CN¹²⁺ at a bond length of 0.2: bounding the mean inverse distance from the nucleus of charge 6 from both sides by a moment bootstrap

An electron moves around two fixed nuclei on the z axis: A, of charge 7, at z = −0.1, and B, of charge 6, at z = 0.1. Its distances are a from A and b from B. E is the ground-state energy. In atomic units, without the constant Coulomb energy between A and B,
  H = −∇²/2 + V, with V = −7/a − 6/b.
Take it as known from a trial state that E ≤ −56.0501. The trial state's other means are not bounds, however. The task is to bound the mean inverse distance from the nucleus of charge 6 in the exact state, without a basis set.

The configurations are |a − b| ≤ 0.2 ≤ a + b. Let c = (a² + b² − 0.04)/(2ab), the cosine of the angle between the directions to A and B. The lowest state is unique and has no nodes, so it is a function of a and b. With Δ = ∇²,
  |∇a|² = 1, |∇b|² = 1, ∇a·∇b = c, Δa = 2/a, Δb = 2/b.
The quantity to bound is the mean of O = 1/b. In the trial state, which comes from a large variational calculation, this mean is about 6.57 (computed).

Let ψ be the lowest state, ⟨X⟩ the mean of X with weight |ψ|², and g = ∇ ln ψ. For any function f, ⟨f(H − E)⟩ = 0, which after integrating by parts reads
  ⟨f|g|²/2 + f(V − E) − Δf/4⟩ = 0.
For any vector field Y, integrating by parts gives
  ⟨Y·g + div Y/2⟩ = 0,
where div(h∇v) = ∇h·∇v + hΔv. Here Y and ∇f must stay bounded near the charges, have no jumps, and grow at most like a power, so that no boundary term is left. The bootstrap keeps a few of these identities, forgets that they come from a wave function, and allows any probability distribution of the configuration and of g that satisfies them. The bound is the most extreme mean of any allowed distribution. An identity that this distribution already satisfies can't improve it alone. One that it violates may not either, if other distributions tie with it. To prove a bound, add the identities with multipliers, so that f and Y become sums. Completing the square in g gives
  ⟨f(V − E) − Δf/4 + div Y/2 − |Y|²/(2f)⟩ ≤ 0, provided that f ≥ 0.
As f ≥ 0, this stays true with E raised to −56.0501. Call the function in these brackets U. Then if O + U ≥ C everywhere, ⟨O⟩ ≥ C, and if O − U ≤ C everywhere, ⟨O⟩ ≤ C. “Proved” means that this was verified rigorously for all configurations by Bernstein subdivision. Proved bounds are rounded outwards. Limits are for ε → 0⁺, and a vanishing probability can still add to a mean that is large there. The distributions are rounded, so they meet even the kept identities only to within about 3% of their terms.

Each round scans a list of 27 simple identities for single additions, taking each f with its matching Y. It also looks for groups, by adding all the identities up to some degree and, if they gain, dropping the least useful in turn. It sets aside additions that gain too little, are numerically doubtful, or would bring more than 6 new identities or 14 in all. Of the rest it keeps the one with the largest estimate of ln(old gap/new gap)/(n + 1), even if another has a better bound. Here n is the number of identities added, and the gap is to the trial state's mean of O. Any other additions shown are picked afterwards, and only if their bounds are worse and don't nearly tie. The tests on the distributions also come afterwards, and play no part in the choice.

First the lower bound. Start with (1), (2) and (3):
  (1) f = 1: ⟨|g|²⟩/2 − 7⟨1/a⟩ − 6⟨1/b⟩ − E = 0.
  (2) Y = ∇a: ⟨∇a·g⟩ + ⟨1/a⟩ = 0.
  (3) Y = ∇b: ⟨∇b·g⟩ + ⟨1/b⟩ = 0.
With f = 0.1666 and Y = 1.17∇a, ⟨O⟩ ≥ 5.22 is proved.
The allowed distribution with the smallest ⟨O⟩ is about this one (computed), which no wave function has:
  probability 0.73 at a = 0.4, b = 0.2 (on the axis, on the side of B), with g = −7.02∇a
  probability 0.15 at a = 0.2, b = 0.4 (on the axis, on the side of A), with g = −7.02∇a
  probability 0.12 at a = 0.1, b = 0.1 (between A and B, in the midplane), with g = −7.02∇a
  probability 3.2ε at a = ε, b = 0.2 + ε (at A), with g = −7.02∇a

Round 1. Some of the candidate identities, tested on this distribution with E = −56.0501:
  (4) f = b: ⟨b|g|²⟩/2 − ⟨1/b⟩/2 − 6 − 7⟨b/a⟩ − E⟨b⟩ = 0.
    Here the left side is 5.4 − 2.6 − 6.0 − 10.0 + 12.2 ≈ −1.0.
  (5) Y = b∇a: ⟨b∇a·g⟩ + ⟨b/a⟩ + ⟨c⟩/2 = 0.
    Here the left side is −1.53 + 1.43 + 0.38 ≈ 0.28.
  (6) Y = a∇a: ⟨a∇a·g⟩ + 3/2 = 0.
    Here the left side is −2.34 + 1.50 ≈ −0.84.
  (7) Y = b∇b: ⟨b∇b·g⟩ + 3/2 = 0.
    Here the left side is −1.36 + 1.50 ≈ 0.14.
  (8) f = b²: ⟨b²|g|²⟩/2 − 3/2 − 7⟨b²/a⟩ − 6⟨b⟩ − E⟨b²⟩ = 0.
    Here the left side is 1.34 − 1.50 − 2.33 − 1.31 + 3.05 ≈ −0.75.
  (9) Y = b²∇a: ⟨b²∇a·g⟩ + ⟨b²/a⟩ + ⟨bc⟩ = 0.
    Here the left side is −0.382 + 0.333 + 0.194 ≈ 0.145.
  (10) Y = b²∇b: ⟨b²∇b·g⟩ + 2⟨b⟩ = 0.
    Here the left side is −0.365 + 0.436 ≈ 0.071.
Adding identities to those kept so far would give (computed):
  (4), (5) and (6): ⟨O⟩ ≥ 6.03
  (4), (5) and (7): ⟨O⟩ ≥ 5.52
  (8), (9) and (10): ⟨O⟩ ≥ 5.33
Keep (4), (5) and (6). Leaving one of them out would give, for example (computed):
  (4) and (5) alone: ⟨O⟩ ≥ 5.39
  (4) and (6) alone: no gain (meaning under about 1% of what is left to gain)
With f = 0.238 + 0.78b and Y = (0.96 − 0.9a + 9b)∇a + 1.13∇b, ⟨O⟩ ≥ 6.02 is proved.
The allowed distribution with the smallest ⟨O⟩ is about this one (computed), which no wave function has:
  probability 0.77 at a = 0.187, b = 0.14 (on the side of B), with g = −5.91∇a − 3.25∇b
  probability 0.23 at a = 0.23, b = 0.43 (on the axis, on the side of A), with g = −8.06∇a − 2∇b
  probability 2.4ε at a = ε, b = 0.2 + ε (at A), with g = −7.01∇a − 2.87∇b

Round 2. Some of the candidate identities, tested on this distribution with E = −56.0501:
  (11) Y = a∇b: ⟨a∇b·g⟩ + ⟨a/b⟩ + ⟨c⟩/2 = 0.
    Here the left side is −1.24 + 1.15 + 0.22 ≈ 0.13.
  (7) as above.
    Here the left side is −1.52 + 1.50 ≈ −0.02.
  (12) f = a²: ⟨a²|g|²⟩/2 − 3/2 − 6⟨a²/b⟩ − 7⟨a⟩ − E⟨a²⟩ = 0.
    Here the left side is 1.37 − 1.50 − 1.32 − 1.38 + 2.19 ≈ −0.64.
  (13) Y = a²∇a: ⟨a²∇a·g⟩ + 2⟨a⟩ = 0.
    Here the left side is −0.306 + 0.394 ≈ 0.088.
  (14) Y = a²∇b: ⟨a²∇b·g⟩ + ⟨a²/b⟩ + ⟨ac⟩ = 0.
    Here the left side is −0.254 + 0.221 + 0.093 ≈ 0.060.
Adding identities to those kept so far would give (computed):
  (11): ⟨O⟩ ≥ 6.12
  (7): no gain
  (12), (13) and (14): ⟨O⟩ ≥ 6.06
Keep (11). With f = 0.277 + 0.832b and Y = (1.23 − 1.3a + 9.4b)∇a + (1.23 + 0.7a)∇b, ⟨O⟩ ≥ 6.1 is proved.
The allowed distribution with the smallest ⟨O⟩ is about this one (computed), which no wave function has:
  probability 0.33 at a = 0.106, b = 0.306 (on the axis, on the side of A), with g = −7.47∇a − 2.45∇b
  probability 0.28 at a = 0.247, b = 0.135 (on the side of B), with g = −5.59∇a − 3.6∇b
  probability 0.22 at a = 0.083, b = 0.121 (on the side of A), with g = −5.98∇a − 3.41∇b
  probability 0.17 at a = 0.291, b = 0.142 (on the side of B), with g = −5.53∇a − 3.63∇b
  probability 0.015ε at a = 1/ε + 0.2, b = 1/ε (far away, on the axis, on the side of B), with g = −9.74∇a − 0.84∇b

Round 3. Some of the candidate identities, tested on this distribution with E = −56.0501:
  (7) as above.
    Here the left side is −1.56 + 1.50 ≈ −0.06.
  (15) f = ab: ⟨ab|g|²⟩/2 − ⟨a/b⟩/2 − ⟨b/a⟩/2 − 6⟨a⟩ − 7⟨b⟩ − ⟨c⟩/2 − E⟨ab⟩ = 0.
    Here the left side tends to +∞.
  (16) Y = ab∇a: ⟨ab∇a·g⟩ + 3⟨b⟩/2 + ⟨ac⟩/2 = 0.
    Here the left side tends to −∞.
  (17) Y = ab∇b: ⟨ab∇b·g⟩ + 3⟨a⟩/2 + ⟨bc⟩/2 = 0.
    Here the left side tends to −∞.
  (8) as above.
    Here the left side tends to +∞.
  (9) as above.
    Here the left side tends to −∞.
  (18) f = a²b: ⟨a²b|g|²⟩/2 − ⟨a²/b⟩/2 − 3⟨b⟩/2 − 6⟨a²⟩ − 7⟨ab⟩ − ⟨ac⟩ − E⟨a²b⟩ = 0.
    Here the left side tends to +∞.
  (19) Y = a²b∇a: ⟨a²b∇a·g⟩ + 2⟨ab⟩ + ⟨a²c⟩/2 = 0.
    Here the left side tends to −∞.
  (20) Y = a²b∇b: ⟨a²b∇b·g⟩ + 3⟨a²⟩/2 + ⟨abc⟩ = 0.
    Here the left side tends to −∞.
  (10) as above.
    Here the left side tends to −∞.
Adding identities to those kept so far would give (computed):
  (7): ⟨O⟩ ≥ 6.130
  (15), (16) and (17): no gain
  (18), (19) and (20): ⟨O⟩ ≥ 6.148
  (8), (9) and (10): ⟨O⟩ ≥ 6.275
Keep (8), (9) and (10). Leaving one of them out would give, for example (computed):
  (8) and (9) alone: ⟨O⟩ ≥ 6.267
  (8) and (10) alone: ⟨O⟩ ≥ 6.189
With f = 0.458 + 0.86b + 0.4b² and Y = (2.07 − 2.6a + 11.6b + 4b²)∇a + (1.94 + 2a − 2b²)∇b, ⟨O⟩ ≥ 6.26 is proved.
The allowed distribution with the smallest ⟨O⟩ is about this one (computed), which no wave function has:
  probability 0.34 at a = 0.201, b = 0.094 (on the side of B), with g = −4.93∇a − 4.29∇b
  probability 0.29 at a = 0.067, b = 0.19 (on the side of A), with g = −6.67∇a − 3.15∇b
  probability 0.27 at a = 0.191, b = 0.343 (on the side of A), with g = −7.53∇a − 2.61∇b
  probability 0.1 at a = 0.46, b = 0.26 (on the axis, on the side of B), with g = −5.87∇a − 3.85∇b

Round 4. Some of the candidate identities, tested on this distribution with E = −56.0501:
  (7) as above.
    Here the left side is −1.46 + 1.50 ≈ 0.04.
  (17) as above.
    Here the left side is −0.326 + 0.278 + 0.058 ≈ 0.010.
Adding identities to those kept so far would give (computed):
  (7): ⟨O⟩ ≥ 6.332
  (17): no gain
Keep (7). With f = 0.2735 + 0.786b + 1.2b² and Y = (1.436 − 1.45a + 6.4b + 16b²)∇a + (0.9 + 0.8a + 4b − 4b²)∇b, ⟨O⟩ ≥ 6.32 is proved.

Now the upper bound. Start with (1), (2) and (3).
With f = 0.132 and Y = 0.93∇a + 1.8∇b, ⟨O⟩ ≤ 20.9 is proved.
The allowed distribution with the largest ⟨O⟩ is about this one (computed), which no wave function has:
  probability 1 at a = 0.2, b = 0.4 (on the axis, on the side of A), with g = −7.05∇a − 13.6∇b
  probability 18ε at a = 0.2 + ε, b = ε (at B), with g = −7.05∇a − 13.6∇b
  probability 16ε at a = ε, b = 0.2 + ε (at A), with g = −7.05∇a − 13.6∇b

Round 1. Some of the candidate identities, tested on this distribution with E = −56.0501:
  (7) as above.
    Here the left side is −8.26 + 1.50 ≈ −6.76.
  (21) f = a: ⟨a|g|²⟩/2 − ⟨1/a⟩/2 − 7 − 6⟨a/b⟩ − E⟨a⟩ = 0.
    Here the left side is 42.6 − 10.5 − 7.0 − 24.6 + 11.2 ≈ 11.7.
  (11) as above.
    Here the left side is −4.13 + 4.10 + 0.50 ≈ 0.47.
  (6) as above.
    Here the left side is −4.13 + 1.50 ≈ −2.63.
  (8) as above.
    Here the left side is 34.1 − 1.5 − 10.1 − 2.4 + 9.0 ≈ 29.1.
  (9) as above.
    Here the left side is −3.30 + 1.44 + 0.40 ≈ −1.46.
  (10) as above.
    Here the left side is −3.30 + 0.80 ≈ −2.50.
Adding identities to those kept so far would give (computed):
  (7), (11) and (21): ⟨O⟩ ≤ 9.1
  (6), (11) and (21): ⟨O⟩ ≤ 11.0
  (8), (9) and (10): ⟨O⟩ ≤ 11.1
Keep (7), (11) and (21). Leaving one of them out would give, for example (computed):
  (11) and (21) alone: ⟨O⟩ ≤ 12.4
  (7) and (21) alone: ⟨O⟩ ≤ 20.0
With f = 0.064 + 0.92a and Y = 1.18∇a + (0.3 + 11a − 1.3b)∇b, ⟨O⟩ ≤ 9.2 is proved.
The allowed distribution with the largest ⟨O⟩ is about this one (computed), which no wave function has:
  probability 0.344 at a = 0.066, b = 0.189 (on the side of A), with g = −9.46∇a − 6.26∇b
  probability 0.32 at a = 0.072, b = 0.195 (on the side of A), with g = −9.06∇a − 6.44∇b
  probability 0.31 at a = 0.26, b = 0.06 (on the axis, on the side of B), with g = −3.89∇a − 10.2∇b
  probability 0.026 at a = 0.25, b = 0.05 (on the axis, on the side of B), with g = −4.01∇a − 10.2∇b
  probability 0.035ε at a = 1/ε + 0.2, b = 1/ε (far away, on the axis, on the side of B), with g = −10.5∇b

Round 2. Some of the candidate identities, tested on this distribution with E = −56.0501:
  (5) as above.
    Here the left side is −1.88 + 1.93 + 0.19 ≈ 0.24.
Adding identities to those kept so far would give (computed):
  (5): ⟨O⟩ ≤ 8.24
Keep (5). With f = 0.338 + 0.57a and Y = (0.76 + 10b)∇a + (3.3 + 4a − 8b)∇b, ⟨O⟩ ≤ 8.31 is proved.
The allowed distribution with the largest ⟨O⟩ is about this one (computed), which no wave function has:
  probability 0.518 at a = 0.088, b = 0.206 (on the side of A), with g = −7.27∇a − 5.16∇b
  probability 0.39 at a = 0.216, b = 0.084 (on the side of B), with g = −3.47∇a − 7.57∇b
  probability 0.092 at a = 0.288, b = 0.088 (on the axis, on the side of B), with g = −3.27∇a − 7.46∇b
  probability 0.033ε at a = 1/ε, b = 1/ε + 0.2 (far away, on the axis, on the side of A), with g = −17.5∇a + 7.02∇b

Round 3. Some of the candidate identities, tested on this distribution with E = −56.0501:
  (4) as above.
    Here the left side is 9.1 − 4.1 − 6.0 − 9.7 + 10.1 ≈ −0.6.
  (15) as above.
    Here the left side tends to +∞.
  (17) as above.
    Here the left side tends to −∞.
  (13) as above.
    Here the left side tends to −∞.
  (22) f = ab²: ⟨ab²|g|²⟩/2 − 3⟨a⟩/2 − ⟨b²/a⟩/2 − 6⟨ab⟩ − 7⟨b²⟩ − ⟨bc⟩ − E⟨ab²⟩ = 0.
    Here the left side tends to +∞.
  (12) as above.
    Here the left side tends to +∞.
  (14) as above.
    Here the left side tends to −∞.
  (23) Y = ab²∇b: ⟨ab²∇b·g⟩ + 2⟨ab⟩ + ⟨b²c⟩/2 = 0.
    Here the left side tends to −∞.
  (8) as above.
    Here the left side tends to +∞.
  (9) as above.
    Here the left side tends to −∞.
  (10) as above.
    Here the left side tends to −∞.
  (16) as above.
    Here the left side tends to −∞.
Adding identities to those kept so far would give (computed):
  (12), (13) and (14): ⟨O⟩ ≤ 7.77
  (4), (13), (15), (17), (22) and (23): ⟨O⟩ ≤ 6.75
  (8), (9) and (10): ⟨O⟩ ≤ 8.00
  (4): ⟨O⟩ ≤ 8.09
  (15), (16) and (17): ⟨O⟩ ≤ 8.14
Keep (4), (13), (15), (17), (22) and (23). Leaving one of them out would give, for example (computed):
  (4), (13), (15), (17) and (22) alone: ⟨O⟩ ≤ 7.36
  (4), (15), (17), (22) and (23) alone: ⟨O⟩ ≤ 6.89
With f = 0.43612 + 1.83a − 0.69b − 7.47ab + 7.7ab² and Y = (3.278 − 4b − 3a²)∇a + (1.48 + 16.4a − 3.44b − 70ab + 80ab²)∇b, ⟨O⟩ ≤ 6.756 is proved.
The allowed distribution with the largest ⟨O⟩ is about this one (computed), which no wave function has:
  probability 0.368 at a = 0.073, b = 0.208 (on the side of A), with g = −7.21∇a − 3.42∇b
  probability 0.3 at a = 0.311, b = 0.208 (on the side of B), with g = −4.47∇a − 5.01∇b
  probability 0.18 at a = 0.178, b = 0.058 (on the side of B), with g = −4.54∇a − 5.43∇b
  probability 0.14 at a = 0.25, b = 0.33 (on the side of A), with g = −6.83∇a − 3.27∇b
  probability 0.012 at a = 0.38, b = 0.58 (on the axis, on the side of A), with g = −7.58∇a − 7.44∇b

Round 4. Some of the candidate identities, tested on this distribution with E = −56.0501:
  (8) as above.
    Here the left side is 2.31 − 1.50 − 2.34 − 1.22 + 2.73 ≈ −0.02.
  (9) as above.
    Here the left side is −0.445 + 0.335 + 0.111 ≈ 0.001.
  (10) as above.
    Here the left side is −0.393 + 0.405 ≈ 0.012.
  (14) as above.
    Here the left side is −0.383 + 0.277 + 0.104 ≈ −0.002.
  (16) as above.
    Here the left side is −0.362 + 0.304 + 0.052 ≈ −0.006.
  (24) Y = a³∇a: ⟨a³∇a·g⟩ + 5⟨a²⟩/2 = 0.
    Here the left side is −0.110 + 0.118 ≈ 0.008.
Adding identities to those kept so far would give (computed):
  (8), (9) and (10): ⟨O⟩ ≤ 6.725
  (14): no gain
  (16): ⟨O⟩ ≤ 6.733
  (24): ⟨O⟩ ≤ 6.721
Keep (24). With f = 0.4296 + 1.667a − 0.8b − 7.46ab + 8.98ab² and Y = (3.116 − 4.6b − 5.3a² + 5a³)∇a + (1.47 + 15a − 4.05b − 67ab + 90ab²)∇b, ⟨O⟩ ≤ 6.726 is proved.

Together, 6.32 ≤ ⟨O⟩ ≤ 6.726.